Temple and Lehmann bounds for a Molière-type screened nucleus in the s wave

In the continuum in three dimensions, H = −½∇² + V(r) in atomic units, with V(r) = −25(0.35e^(−r) + 0.55e^(−4r) + 0.1e^(−20r))/r. Bound the lowest level E with ℓ = 0, using N-term polynomials in r times r e^(−25r) or in r² times r e^(−175r²) as reduced radial functions. Errors are relative to the binding energy.

Bounds are rounded outwards (lower ones down, upper ones up), and Temple's parameter ρ is rounded down. Errors and the gap come from the printed numbers; errors marked "under" are worst cases, rounded up.

Temple's bound, E ≥ ⟨H⟩ − σ²/(ρ − ⟨H⟩) with σ² = ⟨H²⟩ − ⟨H⟩², follows from (H − E)(H − ρ) ≥ 0. It needs a ρ above ⟨H⟩ and no higher than the rest of this sector's spectrum. Interval arithmetic shows V ≥ −25/r. That Coulomb potential, a constant plus ½[−b/r] with b = 50, adds ½[−b²/(2n + 2)²] to that constant for n nodes. It therefore has its second level at ½[−(50/4)²] ≈ −78.1, so take ρ = −79. For reference, node counting gives −224.675774 < E < −224.675772. The tables give the N-term Ritz upper bound, that state's variance and Temple bound, and Lehmann's lower bound. Brackets give errors from the middle of the node count's interval.

For u = r e^(−25r), Hu/u = 25/r − 312.5 − 8.75e^(−r)/r − 13.75e^(−4r)/r − 2.5e^(−20r)/r. ⟨1/r⟩ = 25, ⟨e^(−r)/r⟩ = 62500/2601 ≈ 24.0292195, ⟨e^(−4r)/r⟩ = 15625/729 ≈ 21.4334705 and ⟨e^(−20r)/r⟩ = 625/49 ≈ 12.7551020, so ⟨H⟩ ≈ −224.35365. Likewise ⟨H²⟩ ≈ 50447.44 and σ² ≈ 112.88. Temple subtracts 112.88/145.35 ≈ 0.7766.
With u normalized and ru added, the matrices of 1, H and H² are S ≈ [[1, 0.06], [0.06, 0.0048]], H ≈ [[−224.354, −13.8216], [−13.8216, −0.630465]] and G ≈ [[50447.4, 3013.81], [3013.81, 649.37]]. From the unrounded entries, Ritz's equation is λ² + 40.642593λ − 41324.469 ≈ 0. Lehmann's bound, the best Temple bound in the span, is the root below ρ of det(G − ρH − λ(H − ρS)), here λ² − 1315.7571λ − 346573.07 ≈ 0.
N | Ritz | its σ² | its Temple bound | Lehmann
1 | −224.353 (0.14%) | 113 | −225.14 (0.21%) | −225.14 (0.21%)
2 | −224.618 (0.026%) | 196 | −226.0 (0.59%) | −224.95 (0.12%)
3 | −224.67514 (0.00028%) | 5.46 | −224.713 (0.017%) | −224.6828 (0.0031%)
4 | −224.67566 (0.000050%) | 0.989 | −224.6825 (0.0030%) | −224.67674 (0.00043%)
6 | −224.6757721 (under 9×10⁻⁷%) | 0.0116 | −224.675852 (0.000035%) | −224.6757818 (3.9×10⁻⁶%)
At N = 6 (0.1 s), the Ritz state's innermost 1% of probability carries 88% of σ², and its outermost 1% carries 1%. The node count's ρ = −25 would take Lehmann's bound to −224.6757767 (under 3×10⁻⁶%).

For u = r e^(−175r²), Hu/u = 525 − 61250r² − 8.75e^(−r)/r − 13.75e^(−4r)/r − 2.5e^(−20r)/r. ⟨r²⟩ = 3/700 ≈ 0.004285714, ⟨e^(−r)/r⟩ ≈ 20.13950, ⟨e^(−4r)/r⟩ ≈ 17.55027 and ⟨e^(−20r)/r⟩ ≈ 9.141834, so ⟨H⟩ ≈ −177.891. Likewise ⟨H²⟩ ≈ 142652 and σ² ≈ 111010. Temple subtracts 111010/98.891 ≈ 1123.
Adding r²u gives S ≈ [[1, 0.00428571], [0.00428571, 0.0000306122]], H ≈ [[−177.891, −0.785358], [−0.785358, −0.000373308]] and G ≈ [[142652, 294.558], [294.558, 2.91989]]. From the unrounded entries, Ritz's equation is λ² − 74.5352λ − 44947.6 ≈ 0. Lehmann's is λ² + 460.177λ − 790429 ≈ 0.
N | Ritz | its σ² | its Temple bound | Lehmann
1 | −177.89 (21%) | 111000 | −1301 (479%) | −1301 (479%)
2 | −177.9 (21%) | 108200 | −1272 (466%) | −1149 (411%)
3 | −204.8 (8.8%) | 102400 | −1019 (354%) | −788 (251%)
4 | −205.67 (8.5%) | 106400 | −1046 (366%) | −768 (242%)
6 | −213.22 (5.1%) | 106000 | −1003 (346%) | −670 (198%)
8 | −216.617 (3.6%) | 104500 | −976 (334%) | −625 (178%)
At N = 8 (2.0 s), the Ritz state's innermost 1% of probability carries 82% of σ², and its outermost 1% carries 1%.

With ρ = −79, the tables give at best −224.6757818 ≤ E ≤ −224.6757721, a gap of 4.3×10⁻⁶%.